Temple and Schur bounds for Ni₄ as a triangle with a dangling site

All 4 sites are Ni²⁺ (s = 1). H = Σ J Sᵢ·Sⱼ over 4 bonds (model values, cm⁻¹):
J = 5 on 1–3
J = 4 on 1–2, 2–3
J = −4 on 3–4
Bound E(S), the lowest energy of total spin S, and find the ground state's spin.

Bounds are rounded outwards (lower ones down, upper ones up), and the squared elements w and the terms of Schur's sum are rounded up. Errors and differences come from the printed numbers.

With S(…) summing spins, H is H₀ = 5 S₁·S₃ + 4 S(1,3)·S₂ plus V = −4 S₃·S₄. If S(1,3) and S(1,2,3) have spins a and b, H₀ has Kambe's levels ε = 0.5 a(a+1) + 2 b(b+1) − 14. Also −4 S₃·S₄ ≥ −4×1×1 = −4.

By Weyl, a sector's nth level is at least its nth ε − 4; ρ is this bound for n = 2. Its first Kambe state has ⟨H⟩ = η ≥ E, where each bond of V adds J × projection factors × the dot product of the groups it joins. V's squared elements w to other states follow from 6j symbols, and only nonzero ones are listed. Temple gives E ≥ η − Σw/(ρ − η) if η < ρ. The Schur complement gives E ≥ L if L < ρ and Σ w/(ε − 4 − L) ≤ η − L.

S = 1, 6 multiplets: (a, b) = (1, 0) at ε = −13, (0, 1) at −10, (1, 1) at −9, (2, 1) at −7, …
  η = −13 + 0 = −13, and ρ = −14.
  To (0, 1) at −10: w = 4²×4/9 < 7.112
  To (1, 1) at −9: w = 4²×1/3 < 5.334
  To (2, 1) at −7: w = 4²×5/9 < 8.889
  Temple fails, as η ≥ ρ.
  Schur: L = −17.55 works, as 7.112/3.55 + 5.334/4.55 + 8.889/6.55 ≤ 2.004 + 1.173 + 1.358 = 4.535 ≤ 4.55. Weyl's −17 is better.

S = 0, 3 multiplets: (a, b) = (0, 1) at ε = −10, (1, 1) at −9, (2, 1) at −7.
  η = −10 + 0 = −10, and ρ = −13.
  To (1, 1) at −9: w = 4²×4/3 < 21.34
  Temple fails, as η ≥ ρ.
  Schur: L = −16.36 works, as 21.34/3.36 ≤ 6.352 ≤ 6.36. Weyl's −14 is better.

S = 2, 6 multiplets: (a, b) = (0, 1) at ε = −10, (1, 1) at −9, (2, 1) at −7, (1, 2) at −1, …
  η = −10 + 0 = −10, and ρ = −13.
  To (1, 1) at −9: w = 4²×1/3 < 5.334
  To (1, 2) at −1: w = 4²×1 = 16
  Temple fails, as η ≥ ρ.
  Schur: L = −14.73 works, as 5.334/1.73 + 16/9.73 ≤ 3.084 + 1.645 = 4.729 ≤ 4.73. Weyl's −14 is better.

Diagonalization certifies −15.520 ≤ E(1) ≤ −15.519. Errors from that upper end, relative to η − E ≈ −13 + 15.519 = 2.519, with Schur and Ritz keeping the lowest Kambe states exactly:
  Weyl: ≥ −17 (59%)
  1 state: ≥ −17.55 (81%), ≤ −13 (100%)
  2 states: ≥ −16.47 (38%), ≤ −14.55 (38%)
  3 states: ≥ −16.41 (35%), ≤ −14.69 (33%)
  5 states: ≥ −15.544 (0.99%), ≤ −15.491 (1.1%)
Second-order perturbation theory, −13 − 7.112/3 − 5.334/4 − 8.889/6 ≈ −18.19, is too low by 106% of η − E.

For other spins Weyl gives E(3) ≥ −5 from (1, 2), E(4) ≥ 9 from (2, 3). So S = 1 is lowest, by between −14 + 15.519 = 1.519 and −10 + 15.52 = 5.52 cm⁻¹.